A two-dimensional donor in a disc with a magnetic field: hypervirial bounds

In effective atomic units, H = ½(−i∇ + A)² − 2/r acts in the 2D continuum region r < 1.5, with ψ = 0 at r = 1.5. The vector potential A_φ = r describes a uniform field B = 2. States go as e^(imφ). Use moments of the density to locate E, the lowest level with m = −3, and its force on the wall at r = R = 1.5, meaning −∂E/∂R at fixed potential. Levels are counted within that sector.

Bounds, including intermediate ones, are rounded outwards (lower ones down, upper ones up), and the e at which the search starts is rounded down. Gaps come from the printed numbers.

Here ½(m/r + A_φ)² = 4.5/r² − 3 + ½r². With r = 1.5x and e = 4.5E, u = √r × (radial function) obeys −u″ + Qu = eu, where Q = (35/4)/x² − 6/x − 27/2 + (81/16)x². Let ∫u² dx = 1 and w = u′(1)². For g(0) = 0, the commutator with g∂ + ∂g gives ⟨Dg⟩ = g(1)w, where Dg = ½g‴ + 2(e − Q)g′ − Q′g. So
  g = x: w = 2e + 6⟨1/x⟩ + 27 − (81/4)⟨x²⟩
  g = x²: w = 4e⟨x⟩ − (35/2)⟨1/x⟩ + 18 + 54⟨x⟩ − (243/8)⟨x³⟩
  g = x³: w = 6e⟨x²⟩ − 32 + 30⟨x⟩ + 81⟨x²⟩ − (81/2)⟨x⁴⟩
  g = x⁴: w = 8e⟨x³⟩ − (81/2)⟨x⟩ + 42⟨x²⟩ + 108⟨x³⟩ − (405/8)⟨x⁵⟩
  g = x⁵: w = 10e⟨x⁴⟩ − 40⟨x²⟩ + 54⟨x³⟩ + 135⟨x⁴⟩ − (243/4)⟨x⁶⟩
  g = x⁶: w = 12e⟨x⁵⟩ − (55/2)⟨x³⟩ + 66⟨x⁴⟩ + 162⟨x⁵⟩ − (567/8)⟨x⁷⟩
  g = x⁷: w = 14e⟨x⁶⟩ + 78⟨x⁵⟩ + 189⟨x⁶⟩ − 81⟨x⁸⟩
  g = x⁸: w = 16e⟨x⁷⟩ + (91/2)⟨x⁵⟩ + 90⟨x⁶⟩ + 216⟨x⁷⟩ − (729/8)⟨x⁹⟩
If Dg > 0 inside and g(1) ≤ 0, the two sides have opposite signs, so no level has that e. Dg is linear in e, so checking two energies excludes all between. The windows below are placed knowing the levels, from local-energy bounds.

The terms −3 + ½r² are at least −3. Removing the wall at r = 1.5 lowers every level, to the Coulomb level n = 3 + 1/2 = 7/2, so E ≥ −2²/(2·3.5²) − 3 ≥ −3.164. The search therefore starts at e = −15.

g = 6x − 13x² + 7x³ has g(1) = 0 and
  x·Dg = e(12x − 52x² + 42x³) + 527/2 − 296x − 492x² + (891/2)x³ + (3159/8)x⁴ − (567/2)x⁵.
At e = −15 that is 527/2 − 476x + 288x² − (369/2)x³ + (3159/8)x⁴ − (567/2)x⁵, whose coefficients of x^j(1 − x)^(5 − j) are 527/2, 1683/2, 1019, 917/2, 2427/8, 19/8.
At e = 2 that is 527/2 − 272x − 596x² + (1059/2)x³ + (3159/8)x⁴ − (567/2)x⁵, which stays above 4.2 on 0 < x < 1, coming closest near x = 0.79.
This excludes −15 ≤ e ≤ 2.

g = x − 4x³ + 3x⁴ has g(1) = 0 and
  x·Dg = e(2x − 24x³ + 24x⁴) + 6 + 155x − (483/2)x² − (873/4)x³ + 324x⁴ + 162x⁵ − (1215/8)x⁶.
At e = 2 that is 6 + 159x − (483/2)x² − (1065/4)x³ + 372x⁴ + 162x⁵ − (1215/8)x⁶, which stays above 5.9 on 0 < x < 1, coming closest near x = 0.
At e = 7 that is 6 + 169x − (483/2)x² − (1545/4)x³ + 492x⁴ + 162x⁵ − (1215/8)x⁶, which stays above 0.71 on 0 < x < 1, coming closest near x = 0.72.
This excludes 2 ≤ e ≤ 7.

g = 2x − 16x² + 62x³ − 110x⁴ + 87x⁵ − 25x⁶ has g(1) = 0 and
  x·Dg = e(4x − 64x² + 372x³ − 880x⁴ + 870x⁵ − 300x⁶) + 292 − 2218x + 5451x² − (6237/2)x³ − (12017/2)x⁴ + 7584x⁵ + (6075/4)x⁶ − (21141/4)x⁷ + (14175/8)x⁸.
At e = 7 that is 292 − 2190x + 5003x² − (1029/2)x³ − (24337/2)x⁴ + 13674x⁵ − (2325/4)x⁶ − (21141/4)x⁷ + (14175/8)x⁸, which stays above 1 on 0 < x < 1, coming closest near x = 1.
At e = 13 that is 292 − 2166x + 4619x² + (3435/2)x³ − (34897/2)x⁴ + 18894x⁵ − (9525/4)x⁶ − (21141/4)x⁷ + (14175/8)x⁸, which stays above 0.84 on 0 < x < 1, coming closest near x = 0.72.
This excludes 7 ≤ e ≤ 13.

g = 6x − 93x² + 616x³ − 2162x⁴ + 4215x⁵ − 4554x⁶ + 2546x⁷ − 574x⁸ has g(1) = 0 and
  x·Dg = e(12x − 372x² + 3696x³ − 17296x⁴ + 42150x⁵ − 54648x⁶ + 35644x⁷ − 9184x⁸) + 3327/2 − 21224x + 101019x² − (419259/2)x³ + (977391/8)x⁴ + 243513x⁵ − (1823303/4)x⁶ + (693891/4)x⁷ + (795123/4)x⁸ − 206226x⁹ + (209223/4)x¹⁰.
At e = 33 that is 3327/2 − 20828x + 88743x² − (175323/2)x³ − (3588753/8)x⁴ + 1634463x⁵ − (9036839/4)x⁶ + (5398899/4)x⁷ − (417165/4)x⁸ − 206226x⁹ + (209223/4)x¹⁰, which stays above 0.74 on 0 < x < 1, coming closest near x = 0.56.
At e = 43 that is 3327/2 − 20708x + 85023x² − (101403/2)x³ − (4972433/8)x⁴ + 2055963x⁵ − (11222759/4)x⁶ + (6824659/4)x⁷ − (784525/4)x⁸ − 206226x⁹ + (209223/4)x¹⁰, which stays above 1.2 on 0 < x < 1, coming closest near x = 0.48.
This excludes 33 ≤ e ≤ 43.

Local-energy bounds show that the lowest level is the only one between e = 13 and 33, with the next Δ ≈ 52.0 higher. For each degree of g, linear programs extend chains of excluded windows inwards from those two values until the steps become small, each aimed part of the way to the known level and checked exactly. On what is left, any g with g(1) = 1 puts w between the extremes of Dg.
degree | new windows | e ≥ | e ≤ | gap/Δ | w ≥ | w ≤ | seconds
4 | 0 | 13 | 33 | 0.38 | 52 | 96 | 0.07
6 | 1 | 15 | 33 | 0.35 | 57 | 95 | 0.1
8 | 11 | 18.5 | 21.4 | 0.056 | 64.7 | 70.6 | 0.3
10 | 11 | 19.85 | 20.17 | 0.0062 | 67.37 | 68.03 | 0.4
12 | 12 | 19.956 | 19.979 | 4.4e-4 | 67.590 | 67.637 | 0.6
14 | 14 | 19.9689 | 19.9702 | 2.5e-5 | 67.6172 | 67.6199 | 0.8
The best of these give 4.43753 ≤ E ≤ 4.43783, and the force w/(2R³) = w/6.75 lies between 10.01736 and 10.01777.

The eigenfunction has e ≈ 19.97, ⟨1/x⟩ ≈ 1.614, ⟨x⟩ ≈ 0.6527 and ⟨x²⟩ ≈ 0.4446 (uncertified), so the first relation reads w ≈ 39.94 + 9.68 + 27.00 − 9.00 ≈ 67.6.